⁹⁴Ru in the f5/2–p3/2–p1/2–g9/2 shell model with a Gaussian force, spin 0

⁹⁴Ru is modelled as 16 protons outside an inert ⁷⁸Ni core, in the finite basis of the orbits 0f5/2, 1p3/2, 1p1/2 and 0g9/2 at ε = 0, 1.1, 2.5 and 4 MeV. They interact only through the force v exp(−r₁₂²/(0.8 b)²), for oscillator orbitals of length b, with v = −32 MeV in spin singlets and 0 MeV in triplets. Bound E, the lowest of the 146 levels with spin I = 0 and either parity.

Bounds are rounded outwards (lower ones down, upper ones up). Gaps come from the printed numbers, and each set of other percentages is rounded to sum to 100%, counting any unlisted rest.

Some diagonal elements of the interaction V, in MeV:
p3/2–p3/2, J = 0, 2: −1.25, −0.37
p3/2–p1/2, J = 1, 2: 0, −0.74
p3/2–g9/2, J = 3…6: −0.63, −0.05, −0.23, 0
p1/2–p1/2, J = 0: −0.63
p1/2–g9/2, J = 4, 5: −0.02, −0.35
g9/2–g9/2, J = 0, 2, 4, 6, 8: −1.30, −0.50, −0.25, −0.16, −0.12
Between J = 0 pairs in f5/2, p3/2, p1/2, g9/2, V ≈ [−1.15, −0.47, −0.33, −1.11; −0.47, −1.25, −0.89, −0.59; −0.33, −0.89, −0.63, −0.42; −1.11, −0.59, −0.42, −1.30].

Average over all determinants of (f5/2)⁶ (p3/2)⁴ (p1/2)² (g9/2)⁴. Pair counts times means of the unrounded V are 15·(−0.3000) for f5/2–f5/2, 24·(−0.2308) for f5/2–p3/2, 12·(−0.2113) for f5/2–p1/2, 24·(−0.2934) for f5/2–g9/2, 6·(−0.5162) for p3/2–p3/2, 8·(−0.4608) for p3/2–p1/2, 16·(−0.1852) for p3/2–g9/2, 1·(−0.6270) for p1/2–p1/2, 8·(−0.2016) for p1/2–g9/2 and 6·(−0.2281) for g9/2–g9/2. With Σε = 25.4, this centroid, taken without regard to spin, is −7.57.

H is the sum over 120 pairs of V + (ε₁ + ε₂)/15, whose lowest eigenvalues are at least −2.817 (J = 0⁺), −1.298 (J = 2⁺), −0.966 (J = 0⁺), −0.652 (J = 7⁻), −0.592 (J = 4⁺), −0.501 (J = 2⁺) and −0.372 (J = 5⁻). So E ≥ 120·(−2.817) ≥ −338.04. By Yang's bound one pair state holds at most 16·8/(2·22) = 32/11 pairs, so filling the multiplets gives E ≥ (32/11)·(−2.817) + (160/11)·(−1.298) + (32/11)·(−0.966) + (480/11)·(−0.652) + (288/11)·(−0.592) + (160/11)·(−0.501) + (168/11)·(−0.372) ≥ −86.81.

Minimizing ⟨H⟩ over two-body density matrices that obey necessary conditions gives a lower bound. Coupled to good angular momentum, the matrix has 65 entries, with ⟨I²⟩ = 0. D, Q and G require ⟨O†O⟩ ≥ 0 for O = aa, a†a† and a†a, and T1 and T2 require ⟨O†O + OO†⟩ ≥ 0 for a†a†a† and a†a†a, in blocks labelled by the rank and parity of O. Where a row's optimum clearly violates a block not yet imposed, one is named.
conditions | blocks, largest size | E ≥ | gap | violated eigenvalue | time
D | 13, 6 | −238.8039 | 10661% | G(1⁺): −19 | 20 ms
DQ | 26, 6 | −24.9383 | 708% | G(1⁺): −1.8 | 30 ms
DG | 29, 9 | −10.2526 | 25% | Q(0⁺): −0.12 | 50 ms
DQG | 42, 9 | −9.8105 | 4.3% | T2(3/2⁺): −0.13 | 60 ms
+T1 | 63, 16 | −9.8104 | 4.3% | T2(3/2⁺): −0.070 | 0.1 s
+T2 | 88, 50 | −9.7287 | 0.46% | – | 1 s
From above, seniority 0 (15 states, 5 ms) gives −9.6851 and diagonalization in the better parity sector (3,103 states, 0.3 s) gives −9.7188. So −9.7287 ≤ E ≤ −9.7188 MeV, with the lower bound from the +T2 row, whose own certificate isn't printed. Gaps to that upper bound are shares of 2.1488 MeV, the trial state's gain below the centroid.

In the trial state, the DQG certificate's squares make up its gap of 0.0917 MeV (Q 64%, G 36%). Of its 16 G blocks, these matter most. Listed, from unrounded values, are the lowest eigenvalue at the DQ optimum, the MeV lost if the block is dropped, its squares' value in the trial state, and the main transitions in its leading square (where that is well determined).
block | eigenvalue | loss | value | transitions
(1⁺) | −1.85 | 0.34 | 0.003 | –
(2⁻) | −0.36 | 0.12 | 0.01 | 98% g9/2→f5/2
(3⁺) | −1.08 | 0.056 | 0.01 | 32% f5/2→f5/2, 31% p1/2→f5/2, 15% f5/2→p1/2
(3⁻) | −0.64 | 0.049 | 0.01 | 60% g9/2→p3/2, 38% g9/2→f5/2
(4⁻) | −0.83 | 0.039 | 0.004 | 36% g9/2→p1/2, 32% g9/2→p3/2, 29% g9/2→f5/2
(5⁻) | −0.83 | 0.018 | 0.003 | 60% g9/2→f5/2, 23% g9/2→p1/2, 15% g9/2→p3/2
(2⁺) | −1.40 | 0.0057 | 0.001 | 25% p1/2→p3/2, 21% p3/2→f5/2, 20% f5/2→p3/2

The orbits' occupations (uncertified), and the number of pairs in the fullest J = 0 state:
optimum | f5/2 | p3/2 | p1/2 | g9/2 | pairs
DQ | 5.41 | 2.92 | 1.08 | 6.59 | 10.14
DQG | 5.92 | 3.95 | 1.95 | 4.18 | 1.79
+T1 | 5.92 | 3.95 | 1.95 | 4.18 | 1.79
+T2 | 5.93 | 3.95 | 1.95 | 4.17 | 1.79
seniority 0 | 5.93 | 3.95 | 1.95 | 4.17 | 1.81
diagonalization | 5.93 | 3.95 | 1.95 | 4.17 | 1.80

The lowest level of each of these spins, with the same H, has these two lower bounds and upper bound:
I | DQG | +T2 | E ≤
0 | −9.82 | −9.73 | −9.71
2 | −9.77 | −9.67 | −8.70
4 | −9.62 | −9.46 | −8.42
6 | −9.39 | −9.12 | −8.32
8 | −9.06 | −8.64 | −8.28
10 | −8.62 | −8.02 | −7.48
Above the I = 0 level, I = 2 lies at 0.04 to 1.03, I = 4 lies at 0.25 to 1.31 and I = 6 lies at 0.59 to 1.41 MeV, and I = 8 and 10 lie above it too.